A spin glass with unequal bonds on the kagome lattice, repeating every 27 sites

The infinite kagome lattice consists of the integer points (x, y) with x and y not both even, with metric R² = x² + xy + y². Spins σ = ±1 have H = −Σ J σσ′, with bonds on the pairs at R² = 1. The couplings have periods (6,0) and (0,6). A cell's sites are a (1,0), b (3,0), c (5,0), d (0,1), e (1,1), f (2,1), g (3,1), h (4,1), i (5,1), j (1,2), k (3,2), l (5,2), m (0,3), n (1,3), o (2,3), p (3,3), q (4,3), r (5,3), s (1,4), t (3,4), u (5,4), v (0,5), w (1,5), x (2,5), y (3,5), z (4,5), A (5,5). Two letters name a bond, which may cross into the next cell. Unless listed, J = 1.

Sample 1: J = −1 on ad, cv, de, gk, hi, il, kp, op, ru, sv, sw, zA; J = −2 on bf, ci, ty; J = 2 on aw, tx, uz; J = −3 on ax, bg, by, ef, gh, lr; J = 3 on ae, bz, ch, di, dl, jm, lq.
Sample 2: J = −1 on aw, bg, cv, de, kp, lr, os, pq, sw, uz, xy; J = −2 on ej, fg, mr, ns; J = 2 on fj, il, ko, qt, sv, tx, ty; J = −3 on ef, hk, no; J = 3 on ad, bz, ch, ci, cA, di, dl, lq, op, vw, wx, yz.
Sample 3: J = −1 on by, de, ef, ej, jn, mr, op, pt, qr, vw, wx, yz; J = −2 on ax, bz; J = 2 on cA, fj, gh, qt, ty, vA; J = −3 on cv, di, dl, hk, lr, mn, uA; J = 3 on ci, no, os, sv, sw.
Sample 4: J = −1 on bg, ch, ci, di, dl, ej, fj, gh, hk, ko, ns, qt, sv, tx, uz, uA, vA, yz; J = −2 on aw, by, cA, ef, os, ty; J = 2 on gk, hi, ru, sw, xy, zA; J = −3 on cv, fg, il, jn, qr; J = 3 on ax, de, lr.

Bound each sample's ground-state energy per cell, E₀, over all configurations of the infinite lattice.

Per cell, E = −S + 2W, where S is the sum of the strengths |J|, and W is that sum over the broken (positive) terms. A loop with a negative product of J is frustrated: it must break a bond. If such loops are weighted so that those through each term add to at most its strength, their total weight is at most W. Those tried here repeat no letter, and loops must close in the infinite lattice.

Sample 1 has S = 86. Its shortest candidates have 3 terms (awx, byz, cvA, dil, efj, lqr, mru, txy, uzA), and the best weights give W ≥ 9. Breaking cv, ej, il, mr, qr, uA, wx, xy, yz in every cell would pay for these, but gives bghcAz no break. Allowing up to 6, 7 terms (14, 47 candidates) gives 9, 10.
The certificate puts weight 1 on awx, byz, cvA, dil, efj, lqr, mru, txy, uzA, aefbytx. So E₀ ≥ −86 + 2·10 = −66.
Setting σ = +1 only on d, f, g, i, l, p, q, t, u, v, w, z, A, and reversing all spins with each step of (0,6), breaks cv, fj, il, mu, qr, tx, wx, yz, zA, so W = 10 and E₀ = −66. The shortest loops proved 90% of W.

Sample 2 has S = 95. Its shortest candidates have 3 terms (ade, awx, cvA, ghk, kop, lqr, mru, nos, pqt, svw, txy, uzA), and the best weights give W ≥ 12. Breaking ae, aw, cv, gh, kp, lr, mu, os, pq, sw, uz, xy in every cell would pay for these, but gives dejmrql no break. Allowing up to 6, 7, 8, 9 terms (16, 42, 110, 210 candidates) gives 12, 12, 12, 13.
The certificate puts weight 1 on ade, awx, cvA, ghk, kop, lqr, mru, nos, svw, txy, uzA, hilqtpok, nopqtxwvs. So E₀ ≥ −95 + 2·13 = −69.
Setting σ = +1 only on e, g, k, o, p, r breaks ae, aw, cv, gh, kp, ns, pt, qr, ru, sw, uz, xy, so W = 13 and E₀ = −69. The shortest loops proved 92% of W.

Sample 3 has S = 86. Its shortest candidates have 3 terms (ade, byz, cvA, ghk, kop, mru, pqt, svw, uzA), and the best weights give W ≥ 10.
The certificate puts weight 2 on cvA; 1 on ade, byz, ghk, kop, mru, pqt, svw, uzA. So E₀ ≥ −86 + 2·10 = −66.
Setting σ = +1 only on a, d, e, k, n, o, p, r, s, u, v, w, z breaks by, de, gk, mu, op, pq, vw, vA, zA, so W = 10 and E₀ = −66.

Sample 4 has S = 82. Its shortest candidates have 3 terms (awx, cvA, dil, efj, jmn, kop, lqr, pqt, svw), and the best weights give W ≥ 9. Breaking di, ej, jm, ko, lq, pq, sv, vA, wx in every cell would pay for these, but gives qruzyt no break. Allowing up to 6, 7 terms (10, 39 candidates) gives 9, 10.
The certificate puts weight 1 on awx, cvA, dil, efj, jmn, lqr, svw, qruzyt, awsoptx, hilrqpk. So E₀ ≥ −82 + 2·10 = −62.
Setting σ = −1 only on b, f, h, i, n, o, p, q, t, v, w, z, A breaks dl, ej, kp, lq, mn, qt, sw, vA, wx, so W = 10 and E₀ = −62. The shortest loops proved 90% of W.

All this took 0.4 s, with the cell's loops already listed.